A spin glass with unequal bonds on the square bilayer, repeating every 18 sites

The infinite square bilayer consists of the integer points (x, y, z) with z = 0 or 1, with metric R² = x² + y² + z². Spins σ = ±1 have H = −Σ J σσ′, with bonds on the pairs at R² = 1. The couplings have periods (3,0,0) and (0,3,0). A cell's sites are a (0,0,0), b (1,0,0), c (2,0,0), d (0,1,0), e (1,1,0), f (2,1,0), g (0,2,0), h (1,2,0), i (2,2,0), j (0,0,1), k (1,0,1), l (2,0,1), m (0,1,1), n (1,1,1), o (2,1,1), p (0,2,1), q (1,2,1), r (2,2,1). Two letters name a bond, which may cross into the next cell. Unless listed, J = 1.

Sample 1: J = −1 on qr; J = −2 on be, dg, fo, no, pr; J = 2 on ag, cf, ci, ir, jp, kn, mn; J = −3 on gp, hq, nq; J = 3 on ab, bc, gi, jm.
Sample 2: J = −1 on ac, aj, df, kn; J = −2 on fi; J = 2 on ag, bk, ci, en, fo, gh, jl, kq, mn, nq; J = −3 on bc, dg; J = 3 on cf, ef, hq, lo, lr, or.
Sample 3: J = −1 on bh, cf, df, ef, ir, mo, or; J = −2 on dm, en, gp; J = 2 on ab, ad, de, jk, jm; J = −3 on fi; J = 3 on hq, mp, nq, pq, pr.
Sample 4: J = −1 on ab, ef, en, jk, jp, lr, pq; J = 2 on bk, de, fo, hq, kn, kq, no; J = 3 on ad, eh, gi, hi, ir, jl, kl, nq, or.

Bound each sample's ground-state energy per cell, E₀, over all configurations of the infinite lattice.

Per cell, E = −S + 2W, where S is the sum of the strengths |J|, and W is that sum over the broken (positive) terms. A loop with a negative product of J is frustrated: it must break a bond. If such loops are weighted so that those through each term add to at most its strength, their total weight is at most W. Those tried here repeat no letter, and loops must close in the infinite lattice.

Sample 1 has S = 71. Its shortest candidates have 4 terms (abed, agpj, bcfe, benk, bhqk, cfol, dehg, dfig, dfom, firo, jlrp, klon, klrq, mnqp, morp, norq), and the best weights give W ≥ 9. Breaking aj, bk, de, df, ef, lo, lr, or, pq in every cell would pay for these, but gives admjpg no break. Allowing up to 6, 8 terms (122, 750 candidates) gives 21/2, 11.
The certificate puts weight 1 on agpj, bcfe, jlrp, mnqp, norq; 1/2 on abed, benk, bhqk, cfol, dehg, dfom, klon, acfigd, cihqkl, abhqnmdg, dfonehig, fighqnmo. So E₀ ≥ −71 + 2·11 = −49.
Setting σ = −1 only on o, p, q breaks be, dg, jp, kq, lo, mo, mp, or, so W = 11 and E₀ = −49. The shortest loops proved 82% of W. A ground state can break terms with spare strength only at zero density, and here these are ab, ac, ag, bc, ci, gi, gp, hq, ir, jk, jm, kn, pr.

Sample 2 has S = 72. Its shortest candidates have 4 terms (abkj, acig, admj, agpj, bcfe, bcih, bclk, benk, dehg, dfig, dfom, dgpm, efih, firo, jknm, klon), and the best weights give W ≥ 9. Breaking aj, be, de, dm, gi, hi, ir, jk, kl in every cell would pay for these, but gives aclrpg no break. Allowing up to 6, 8 terms (110, 720 candidates) gives 10, 11.
The certificate puts weight 1 on acig, bcfe, bclk, efih, firo, abhqpj, dghqnm, denqhg, knolrq, adfolrpg, bcfenmjk. So E₀ ≥ −72 + 2·11 = −50.
Setting σ = +1 only on d breaks ac, ad, aj, bc, de, dm, fi, kn, so W = 11 and E₀ = −50. The shortest loops proved 82% of W. Strength is spare on cf, ci, dg, jl, kq, lo, lr, mo, mp, or.

Sample 3 has S = 65. Its shortest candidates have 4 terms (abhg, admj, agpj, bcih, benk, bhqk, cfol, cirl, dfom, ehqn, firo, ghqp, hirq, jlom, norq), and the best weights give W ≥ 23/3. Allowing up to 6 terms (119 candidates) gives 8.
The certificate puts weight 1 on admj, benk, bcih, dfom, ehqn, ghqp, norq, acljpg. So E₀ ≥ −65 + 2·8 = −49.
Setting σ = −1 only on a, b, c, d, e, g, i breaks aj, bk, cl, eh, gh, hi, mo, or, so W = 8 and E₀ = −49. The shortest loops proved 96% of W. Strength is spare on ab, ad, cf, de, dg, ef, fi, gi, hq, ir, jk, jm, kl, kq, lo, lr, mn, mp, nq, pq, pr.

Sample 4 has S = 70. Its shortest candidates have 4 terms (abed, abhg, agpj, bcfe, benk, cirl, denm, efih, ehqn, ghqp, jknm, jkqp, klrq, mnqp), and the best weights give W ≥ 19/3. Breaking ab, ef, en, lr in every cell, gp, mn in 2/3 of the cells and jk, jp, pq in 1/3 of the cells would pay for these, but gives adebkj only 1/3 of a break. Allowing up to 6 terms (102 candidates) gives 7.
The certificate puts weight 1 on agpj, abed, cirl, ehqn, efih, jknm, dghqpm. So E₀ ≥ −70 + 2·7 = −56.
Setting σ = +1 on the whole cell breaks ab, ef, en, jk, jp, lr, pq, so W = 7 and E₀ = −56. The shortest loops proved 90% of W. Strength is spare on ac, ad, bc, bh, bk, cf, de, df, eh, fo, gi, hi, ir, jl, kl, kn, kq, lo, mo, no, nq, or, pr, qr.

All this took 1 s, with the cell's loops already listed.